Local energies for two bosons and an impurity on a star with three arms

The bonds ⟨ij⟩ are 1–2, 1–3, 1–4. Two bosons hop with amplitude −t and an impurity with −t′. Two bosons on one site have energy U, and each boson on the impurity's site adds V. Enclose the lowest eigenvalue E₀ for
  (a) t = 2; t′ = 3; U = −8; V = 6
  (b) t = 1; t′ = 4; U = −2; V = 1

Bounds are rounded outwards (lower ones down, upper ones up). Percentages come from the rounded numbers as printed.

(a) Let ψ depend on the particles' sites, in the order named. No off-diagonal element is positive, so by Perron–Frobenius some ground state is nonnegative and has every symmetry. Up to the site permutations (2 3 4) and (2 3), and exchanging the bosons, the amplitudes (with their weights) are ψ₁ on [1,1,1] (1), ψ₂ on [1,1,2] (3), ψ₃ on [1,2,1] (6), ψ₄ on [1,2,2] (6), ψ₅ on [1,2,3] (12), ψ₆ on [2,2,1] (3), ψ₇ on [2,2,2] (3), ψ₈ on [2,2,3] (6), ψ₉ on [2,3,1] (6), ψ₁₀ on [2,3,2] (12), ψ₁₁ on [2,3,4] (6). The weight w counts the configurations that share an amplitude. H is symmetric for the squared norm Σ wψ², and ⟨H⟩ = Σ wψ(Hψ)/Σ wψ². On the amplitudes, H acts as
  (Hψ)₁ = 4ψ₁ − 9ψ₂ − 12ψ₃
  (Hψ)₂ = −3ψ₁ − 8ψ₂ − 4ψ₄ − 8ψ₅
  (Hψ)₃ = −2ψ₁ + 6ψ₃ − 3ψ₄ − 6ψ₅ − 2ψ₆ − 4ψ₉
  (Hψ)₄ = −2ψ₂ − 3ψ₃ + 6ψ₄ − 2ψ₇ − 4ψ₁₀
  (Hψ)₅ = −2ψ₂ − 3ψ₃ − 2ψ₈ − 2ψ₁₀ − 2ψ₁₁
  (Hψ)₆ = −4ψ₃ − 8ψ₆ − 3ψ₇ − 6ψ₈
  (Hψ)₇ = −4ψ₄ − 3ψ₆ + 4ψ₇
  (Hψ)₈ = −4ψ₅ − 3ψ₆ − 8ψ₈
  (Hψ)₉ = −4ψ₃ − 6ψ₁₀ − 3ψ₁₁
  (Hψ)₁₀ = −2ψ₄ − 2ψ₅ − 3ψ₉ + 6ψ₁₀
  (Hψ)₁₁ = −4ψ₅ − 3ψ₉
The row sums are −17, −23, −11, −5, −11, −21, −3, −15, −13, −1, −7, so E₀ ≥ −23 (Gershgorin).

For any positive ψ, the lowest level is a weighted average of the entry-by-entry ratios Hψ/ψ, as the overlap of ψ with that nonnegative ground state shows. So the least ratio is a lower bound (Barta), while ⟨H⟩ is an upper bound. ψ = (5, 6, 3, 2, 2, 5, 2, 3, 2, 1, 1) gives Hψ = (−70, −87, −28, −17, −31, −76, −15, −47, −21, −8, −14), with ratios of about −14, −14.5, −9.33, −8.5, −15.5, −15.2, −7.5, −15.67, −10.5, −8, −14. The least gives E₀ ≥ −47/3 ≥ −15.6667, and ⟨H⟩ = (−350 − 1566 − 504 − 204 − 744 − 1140 − 90 − 846 − 252 − 96 − 84)/(25 + 108 + 54 + 24 + 48 + 75 + 12 + 54 + 24 + 12 + 6) = −226/17 ≤ −13.2941.

ψ = (14, 18, 7, 4, 7, 20, 5, 14, 4, 2, 3) gives Hψ = (−190, −258, −96, −51, −95, −287, −56, −200, −49, −22, −40), with ratios of about −13.57, −14.33, −13.71, −12.75, −13.57, −14.35, −11.2, −14.29, −12.25, −11, −13.33. The least gives E₀ ≥ −14.35, and ⟨H⟩ = (−2660 − 13932 − 4032 − 1224 − 7980 − 17220 − 840 − 16800 − 1176 − 528 − 720)/(196 + 972 + 294 + 96 + 588 + 1200 + 75 + 1176 + 96 + 48 + 54) ≤ −13.9962.

Hence −14.35 ≤ E₀ ≤ −13.9962, a gap of 5.9% of the trial energy's depth below the best unsymmetrized configuration (at −8). Numerically (uncertified) E₀ ≈ −14.0380, so the lower bound has 88% of the slack.

(b) Now
  (Hψ)₁ = −12ψ₂ − 6ψ₃
  (Hψ)₂ = −4ψ₁ − 2ψ₂ − 2ψ₄ − 4ψ₅
  (Hψ)₃ = −ψ₁ + ψ₃ − 4ψ₄ − 8ψ₅ − ψ₆ − 2ψ₉
  (Hψ)₄ = −ψ₂ − 4ψ₃ + ψ₄ − ψ₇ − 2ψ₁₀
  (Hψ)₅ = −ψ₂ − 4ψ₃ − ψ₈ − ψ₁₀ − ψ₁₁
  (Hψ)₆ = −2ψ₃ − 2ψ₆ − 4ψ₇ − 8ψ₈
  (Hψ)₇ = −2ψ₄ − 4ψ₆
  (Hψ)₈ = −2ψ₅ − 4ψ₆ − 2ψ₈
  (Hψ)₉ = −2ψ₃ − 8ψ₁₀ − 4ψ₁₁
  (Hψ)₁₀ = −ψ₄ − ψ₅ − 4ψ₉ + ψ₁₀
  (Hψ)₁₁ = −2ψ₅ − 4ψ₉
The row sums are −18, −12, −15, −7, −8, −16, −6, −8, −14, −5, −6, so E₀ ≥ −18.

ψ = (6, 4, 3, 2, 2, 4, 2, 3, 2, 1, 2) gives Hψ = (−66, −44, −35, −18, −22, −46, −20, −26, −22, −11, −12), with ratios of about −11, −11, −11.67, −9, −11, −11.5, −10, −8.67, −11, −11, −6. The least gives E₀ ≥ −35/3 ≥ −11.6667, and ⟨H⟩ = (−396 − 528 − 630 − 216 − 528 − 552 − 120 − 468 − 264 − 132 − 144)/(36 + 48 + 54 + 24 + 48 + 48 + 12 + 54 + 24 + 12 + 24) = −663/64 ≤ −10.3593.

ψ = (17, 11, 8, 5, 5, 8, 4, 5, 5, 3, 3) gives Hψ = (−180, −120, −87, −48, −54, −88, −42, −52, −52, −27, −30), with ratios of about −10.59, −10.91, −10.875, −9.6, −10.8, −11, −10.5, −10.4, −10.4, −9, −10. The least gives E₀ ≥ −11, and ⟨H⟩ = (−3060 − 3960 − 4176 − 1440 − 3240 − 2112 − 504 − 1560 − 1560 − 972 − 540)/(289 + 363 + 384 + 150 + 300 + 192 + 48 + 150 + 150 + 108 + 54) = −5781/547 ≤ −10.5685.

Hence −11 ≤ E₀ ≤ −10.5685, a gap of 5.0% of the trial energy's depth below the best unsymmetrized configuration (at −2). Numerically E₀ ≈ −10.6046, so the lower bound has 92% of the slack.